CN¹²⁺ at a bond length of 0.4: a lower bound from the local energy, built term by term

An electron moves around two fixed nuclei on the z axis: A, of charge 7, at z = −0.2, and B, of charge 6, at z = 0.2. Its distances are a from A and b from B. E is the ground-state energy. In atomic units, without the constant Coulomb energy between A and B,
  H = −∇²/2 + V, with V = −7/a − 6/b.
A large variational calculation gives E ≈ −41.7327 (computed), and the continuum starts at 0. The task is to prove a lower bound without a basis set.

Use the prolate spheroidal coordinates λ = 5(a + b)/2 and μ = 5(a − b)/2, and let p = λ² − μ², so that λ ≥ 1, −1 ≤ μ ≤ 1 and V = 5μ/p − 65λ/p. The lowest state is unique and has no nodes, so it is a function of λ and μ. With Δ = ∇²,
  |∇λ|² = 25(λ² − 1)/p, |∇μ|² = 25(1 − μ²)/p, ∇λ·∇μ = 0, Δλ = 50λ/p, Δμ = −50μ/p.

The local energy of φ = exp(−S) is
  W = Hφ/φ = V + ΔS/2 − |∇S|²/2.
For any state ψ of this form, integration by parts gives ⟨ψ|H − W|ψ⟩ = ∫|∇ψ − ψ∇φ/φ|²/2 ≥ 0, so E ≥ inf W (Barta's inequality). Here S must be finite inside the region. It may have cusps, but no kink across a surface, which would add a delta function to W. W is concave in the coefficients of S, so optimizing them is a convex problem with one constraint for each configuration, and only a few constraints are active. Adding a multiple of f to S changes W at the rate Δf/2 − ∇S·∇f. It can raise the best bound by at most its coefficient times the sum of these rates, weighted by the active constraints' Lagrange multipliers. Limits are for ε → 0⁺. Where W diverges, the constraint is that its leading coefficient is not negative, and the rates are those of that coefficient. The rates use the printed coefficients. Multipliers and optimized values are only computed. The multipliers add up to 1, apart from those where W diverges, and negligible ones are left out. “Proved” means that W ≥ the bound, with its denominators cleared, was verified rigorously for all configurations by Bernstein subdivision. Proved bounds are rounded down, and the gaps and their percentages come from the bounds and E as printed.

Start with S = αλ + βμ, for which
  W = −25α²(λ² − 1)/(2p) − 25β²(1 − μ²)/(2p) + 5(5α − 13)λ/p + 5(1 − 5β)μ/p.
With β = 0.2 and α = 2.6, E ≥ −85 is proved, which leaves a gap of 43 to the computed E.
At the optimum, the active constraints are:
  (1) λ = 2, μ = 1 (on the axis, 0.20 from B): W = −25α²/2 + 50α/3 − 25β/3 − 125/3, multiplier 1
  (2) λ = 1, μ = ε − 1 (at A): εW → 25α/2 + 25β/2 − 35, multiplier 2.3
  (3) λ = 1 + ε, μ = 1 (at B): εW → 25α/2 − 25β/2 − 30, multiplier 1.6
Constraint (1) lies on μ = 1, where
  W = −25α²/2 + 5(1 − 5β)/(λ² − 1) + 5(5α − 13)λ/(λ² − 1).

Each new term comes from a scan of simple ones, with constants sized from the variational wave function. Every candidate in turn is added, with all the coefficients roughly optimized, and one is picked by how much of the gap it closes, with a penalty for a long Δf. The other candidates shown are sampled afterwards, favouring those that gain, but leaving out any that beat it or nearly tie. Pairs of the candidates shown are tried too, though some may be skipped. A pair is kept only if it looks clearly better than those tried that include the term picked and have no tiny coefficient. The search also tries dropping a term that it added earlier, or changing any constant in it. These tries are reported only when they are adopted.

Round 1. About 50 candidates are tried for a term γf, including these:
  f = μ³, Δf = 150(μ − 2μ³)/p.
  f = μ²/(5 + λ), Δf = (50(1 − 3μ²)/(5 + λ) − 50λμ²/(5 + λ)² + 50μ²(λ² − 1)/(5 + λ)³)/p.
  f = μ²/λ, Δf = 50(1/λ − μ²/λ³ − 3μ²/λ)/p.
  f = ln(1 + μ²), Δf = (50(1 − 3μ²)/(1 + μ²) + 100(μ⁴ − μ²)/(1 + μ²)²)/p.
  f = λ/(2 + λ), Δf = (50λ/(2 + λ) + 50(1 − 2λ²)/(2 + λ)² + 50(λ³ − λ)/(2 + λ)³)/p.
  f = ln(1 + λ²), Δf = (50(3λ² − 1)/(1 + λ²) + 100(λ² − λ⁴)/(1 + λ²)²)/p.
  f = ln(4 − μ), Δf = (50μ/(4 − μ) − 25(1 − μ²)/(4 − μ)²)/p.
With all the coefficients optimized again:
  f | rates at (1), (2), (3) | weighted sum | best γ | bound
  μ³ | −25, 37.5, −37.5 | 1.3 | no gain (meaning under about 1% of what is left to gain)
  μ²/(5 + λ) | −1.3, −4.5, −4.5 | −19 | −3.4 | −45
  μ²/λ | 6.9, −38, −38 | −140 | −0.73 | −50
  ln(1 + μ²) | −8.3, −13, −13 | −59 | −0.90 | −46
  λ/(2 + λ) | −6.8, 2.8, 2.8 | 4.1 | no gain
  ln(1 + λ²) | −41.7, 12.5, 12.5 | 7.1 | no gain
  ln(4 − μ) | 2.8, −2.5, 4.2 | 3.8 | 18 | −44
Keep ln(4 − μ), so that S = αλ + βμ + γ ln(4 − μ).
With γ = 18, β = 4.78 and α = 1.68, E ≥ −43.9 is proved, which leaves a gap of 2.2.
At the optimum, the active constraints are:
  (1) λ = 1.34, μ = 0.65 (0.14 from B): multiplier 0.71
  (2) λ = 1.34, μ = −0.86 (0.096 from A): multiplier 0.29

Round 2. About 50 candidates are tried for a term δf, including these:
  f = 1/(1.5 − μ), Δf = (50(1 − μ²)/(1.5 − μ)³ − 50μ/(1.5 − μ)²)/p.
  f = μ⁶, Δf = 150(5μ⁴ − 7μ⁶)/p.
  f = ln(1 + μ²).
  f = λμ, Δf = 0.
  f = λ/(2 + λ).
With all the coefficients optimized again:
  f | rates at (1), (2) | weighted sum | best δ | bound
  1/(1.5 − μ) | 9.4, 2.9 | 7.5 | 0.12 | −43.18
  μ⁶ | 24, 12 | 21 | 0.0049 | −43.72
  ln(1 + μ²) | −2.1, −13 | −5.3 | −0.25 | −42.59
  λμ | −7.46, 18.3 | 0.010 | no gain
  λ/(2 + λ) | −0.77, −1.0 | −0.84 | −0.73 | −43.18
Keep ln(1 + μ²), so that S = αλ + βμ + γ ln(4 − μ) + δ ln(1 + μ²).
With δ = −0.25, γ = 12.4, β = 3.432 and α = 1.64, E ≥ −42.6 is proved, which leaves a gap of 0.87.
At the optimum, the active constraints are:
  (1) λ = 1.35, μ = −0.21 (0.23 from A): multiplier 0.45
  (2) λ = 1.35, μ = 0.72 (0.13 from B): multiplier 0.29
  (3) λ = 1.35, μ = −0.91 (0.088 from A): multiplier 0.26

Round 3. About 45 candidates are tried for a term ηf, including these:
  f = λ/(2 + λ).
  f = μ²/(0.5 + λ), Δf = (50(1 − 3μ²)/(0.5 + λ) − 50λμ²/(0.5 + λ)² + 50μ²(λ² − 1)/(0.5 + λ)³)/p.
  f = λμ², Δf = 50(λ − 2λμ²)/p.
  f = μ²/(5 + λ).
  f = ln(λ² + μ²), Δf = 50(2 + λ² + μ²)/(λ² + μ²)².
With all the coefficients optimized again:
  f | rates at (1), (2), (3) | weighted sum | best η | bound
  λ/(2 + λ) | −0.61, −0.84, −1.1 | −0.80 | −0.77 | −41.97
  μ²/(0.5 + λ) | 8.47, −0.257, −12.6 | 0.46 | no gain
  λμ² | 21, −3.8, −38 | −1.5 | no gain
  μ²/(5 + λ) | 2.44, −0.418, −4.38 | −0.16 | −0.19 | −42.57
  ln(λ² + μ²) | 2.1, −6.7, −15 | −4.9 | −0.036 | −42.47
Keep λ/(2 + λ), so that S = αλ + βμ + γ ln(4 − μ) + δ ln(1 + μ²) + ηλ/(2 + λ).
With η = −0.77, δ = −0.24, γ = 12.43, β = 3.435 and α = 1.784, E ≥ −41.99 is proved, which leaves a gap of 0.26.
At the optimum, the active constraints are:
  (1) λ = 1.78, μ = 0.71 (0.21 from B): multiplier 0.56
  (2) λ = 1.13, μ = −0.2 (0.19 from A): multiplier 0.33
  (3) λ = 1.1, μ = −0.92 (0.036 from A): multiplier 0.09
  (4) λ = 1.1, μ = 0.7 (0.080 from B): multiplier 0.02

Round 4. About 40 candidates are tried for a term ζf, including these:
  f = μ⁵, Δf = 250(2μ³ − 3μ⁵)/p.
  f = 1/(1.5 − μ).
  f = μ/(5 + λ), Δf = (−50μ/(5 + λ) − 50λμ/(5 + λ)² + 50μ(λ² − 1)/(5 + λ)³)/p.
  f = ln(0.5 + λ − μ), Δf = (50(λ + μ)/(0.5 + λ − μ) + 25(μ² − λ²)/(0.5 + λ − μ)²)/p.
  f = μ², Δf = 50(1 − 3μ²)/p.
With all the coefficients optimized again:
  f | rates at (1), (2), (3), (4) | weighted sum | best ζ | bound
  μ⁵ | 12, −1.6, 100, 43 | 16 | 0.0037 | −41.944
  1/(1.5 − μ) | 3.0, 1.5, 9.5, 12 | 3.3 | 0.043 | −41.877
  μ/(5 + λ) | −0.28, −1.1, 9.6, −2.8 | 0.29 | no gain
  ln(0.5 + λ − μ) | −14, 7.6, −1.6, 30 | −4.9 | no gain
  μ² | −1.0, 22, −84, −2.5 | −0.91 | −0.043 | −41.944
Keep 1/(1.5 − μ), so that S = αλ + βμ + γ ln(4 − μ) + δ ln(1 + μ²) + ηλ/(2 + λ) + ζ/(1.5 − μ).
With ζ = 0.044, η = −0.77, δ = −0.224, γ = 12.83, β = 3.534 and α = 1.781, E ≥ −41.883 is proved, which leaves a gap of 0.15.
At the optimum, the active constraints are:
  (1) λ = 1.77, μ = −0.81 (0.19 from A): multiplier 0.45
  (2) λ = 1.11, μ = −0.26 (0.17 from A): multiplier 0.23
  (3) λ = 1.7, μ = −0.3 (0.28 from A): multiplier 0.12
  (4) λ = 1.1, μ = −0.81 (0.058 from A): multiplier 0.11
  (5) λ = 1.1, μ = 0.8 (0.060 from B): multiplier 0.07
  (6) λ = 1.8, μ = 1 (on the axis, 0.16 from B): multiplier 0.02

Round 5. About 35 candidates are tried for a term κf, including these:
  f = λμ².
  f = μ³.
  f = 1/(3 + μ), Δf = (50μ/(3 + μ)² + 50(1 − μ²)/(3 + μ)³)/p.
  f = ln(3 + λ²), Δf = (50(3λ² − 1)/(3 + λ²) + 100(λ² − λ⁴)/(3 + λ²)²)/p.
  f = μ⁶.
With all the coefficients optimized again:
  f | rates at (1), (2), (3), (4), (5), (6) | weighted sum | best κ | bound
  λμ² | −18.3, 27.5, 15.6, 4.68, −6.27, −61.9 | −1.2 | no gain
  μ³ | 0.18, −17, −8.1, 0.82, −11, −33 | −6.1 | −0.014 | −41.834
  1/(3 + μ) | −0.582, 1.95, 0.811, −2.60, 2.06, 0.698 | 0.16 | 0.53 | −41.830
  ln(3 + λ²) | −10.5, 8.75, −7.44, 18.9, 18.3, −12.7 | −0.50 | no gain
  μ⁶ | 13, 1.4, 1.0, 59, 47, −67 | 15 | 0.0022 | −41.850
Keep 1/(3 + μ), so that S = αλ + βμ + γ ln(4 − μ) + δ ln(1 + μ²) + ηλ/(2 + λ) + ζ/(1.5 − μ) + κ/(3 + μ).
With κ = 0.5, ζ = 0.075, η = −0.776, δ = −0.181, γ = 15.04, β = 4.1324 and α = 1.7805, E ≥ −41.834 is proved, which leaves a gap of 0.10.
The search went further, but those steps are left out, as each gained little or was not proved.

In all, S = 1.7805λ + 4.1324μ + 15.04 ln(4 − μ) − 0.181 ln(1 + μ²) − 0.776λ/(2 + λ) + 0.075/(1.5 − μ) + 0.5/(3 + μ)
gives E ≥ −41.834. The gap is 0.23% of the first one, and 0.24% of the binding energy. Optimized, all the terms give −41.830, and leaving out one that was added earlier would give:
  without ln(4 − μ): −42.45
  without ln(1 + μ²): −42.29
  without λ/(2 + λ): −42.45
  without 1/(1.5 − μ): −41.95